Lowest level of a nonomino with free, hard and attractive walls

· A B ·
C D E ·
F G H I

In the union of these 9 unit squares, a particle has the energy ∫|∇ψ|² + ∮αψ², so that ∂ψ/∂n + αψ = 0 on the boundary. Here α = −1 along the top of I; α = ∞ (hard, ψ = 0) along the left of CF, the bottom of FGHI and the right of I; and α = 0 (free, or Neumann) on every other wall. Bound the lowest eigenvalue λ, in the continuum, and decide its sign. Where is the coarse lower bound's slack?

Bounds are rounded outwards (lower ones down, upper ones up). Gaps come from the printed numbers.

Along a straight run of squares, the energy per unit probability is at least the lowest level of an interval with the same length and end coefficients.

direction | runs | length | α at the ends | level ≥
along x | AB | 2 | 0, 0 | 0
along x | CDE | 3 | 0, ∞ | 0.274
along x | FGHI | 4 | ∞, ∞ | 0.616
along y | ADG, BEH | 3 | 0, ∞ | 0.274
along y | CF | 2 | 0, ∞ | 0.616
along y | I | 1 | −1, ∞ | 0

No square's two runs are cheaper than A's, so slicing gives λ ≥ 0.274.

From above, try a piecewise bilinear ψ with these corner values:

 · 17 18 19  ·
 0 11 15 16  ·
 0  5  8  8  0
 0  0  0  0  0

Summed over A to I, ∫|∇ψ|² = (168 + 60 + 474 + 328 + 340 + 100 + 276 + 384 + 256)/6 = 1193/3 and ∫ψ² = (8454 + 10434 + 804 + 3586 + 5140 + 100 + 516 + 768 + 256)/36 = 15029/18. The integral of ψ² is 64/3 where α = −1. So λ ≤ 6774/15029 ≤ 0.4508.

Hersch's method gives each shared edge its own number p, and adds p∫ψ² over that edge to the energy on one side and −p∫ψ² on the other, which changes nothing in total. Each square then separates into intervals with these Robin coefficients at their ends (α at walls), and λ is at least the lowest square's level. The table gives each interval's two coefficients and its ground state, with rounded constants and coordinates measured within the square, and adds up the exact levels, each rounded down.

square | x ends: ground state | y ends: ground state | level ≥
A | (0, −0.093): cosh(0.310x) | (0.618, 0): cos(0.714(1−y)) | −0.096 + 0.509 = 0.413
B | (0.093, 0): cos(0.300(1−x)) | (0.364, 0): cos(0.569(1−y)) | 0.090 + 0.323 = 0.413
C | (∞, −1.112): sinh(0.586x) | (1.036, 0): cos(0.871(1−y)) | −0.344 + 0.759 = 0.415
D | (1.112, −0.116): cos(0.802x − 0.95) | (0.952, −0.618): sinh(0.479y + 0.55) | 0.643 − 0.230 = 0.413
E | (0.116, 0): cos(0.334(1−x)) | (1.179, −0.364): sin(0.550y + 0.44) | 0.111 + 0.302 = 0.413
F | (∞, −0.819): sin(0.724x) | (∞, −1.036): sinh(0.330y) | 0.523 − 0.109 = 0.414
G | (0.819, −0.272): sin(0.523x + 0.57) | (∞, −0.952): sin(0.378y) | 0.273 + 0.142 = 0.415
H | (0.272, 0.858): cos(0.986x − 0.27) | (∞, −1.179): sinh(0.746y) | 0.971 − 0.557 = 0.414
I | (−0.858, ∞): sin(0.644(1−x)) | (∞, −1): y | 0.414

Hence λ ≥ 0.413, set by A, B, D and E. Subdividing tightens this. Each row below uses the optimal p on its grid for the lower bound, and Rayleigh–Ritz with piecewise biquadratic functions for the upper one. The best trial state's kinetic energy is 0.443. Graded parts grow as 1:3:5:… from both ends.

parts per side | numbers p | functions | lower | upper | gap/kinetic energy | time
1 | 11 | 36 | 0.413 | 0.428 | 3.4% | 5 ms
2 equal | 58 | 144 | 0.4196 | 0.4258 | 1.4% | 10 ms
4 graded | 260 | 576 | 0.4231 | 0.4249 | 0.41% | 20 ms
8 graded | 1096 | 2304 | 0.42419 | 0.42465 | 0.10% | 70 ms
16 graded | 4496 | 9216 | 0.42449 | 0.42462 | 0.029% | 0.4 s

The attraction is too weak to pull λ below zero, which slicing is the first to prove.

With undivided squares, the best p makes all 9 levels equal, and their Lagrange multipliers act as probabilities. On the best trial state the 9 inequalities have a total slack of 0.42462 − 0.413 ≈ 0.012. The shares, uncertified, are:

square | multiplier | trial probability | slack
B | 34.7% | 35.2% | 1.0%
A | 30.7% | 29.9% | 40.9%
E | 16.9% | 16.7% | 5.5%
D | 11.3% | 11.5% | 26.9%
H | 2.2% | 2.2% | 6.1%
C | 1.8% | 2.0% | 17.7%
G | 1.6% | 1.6% | 0.8%
I | 0.5% | 0.6% | 1.0%
F | 0.3% | 0.3% | 0.1%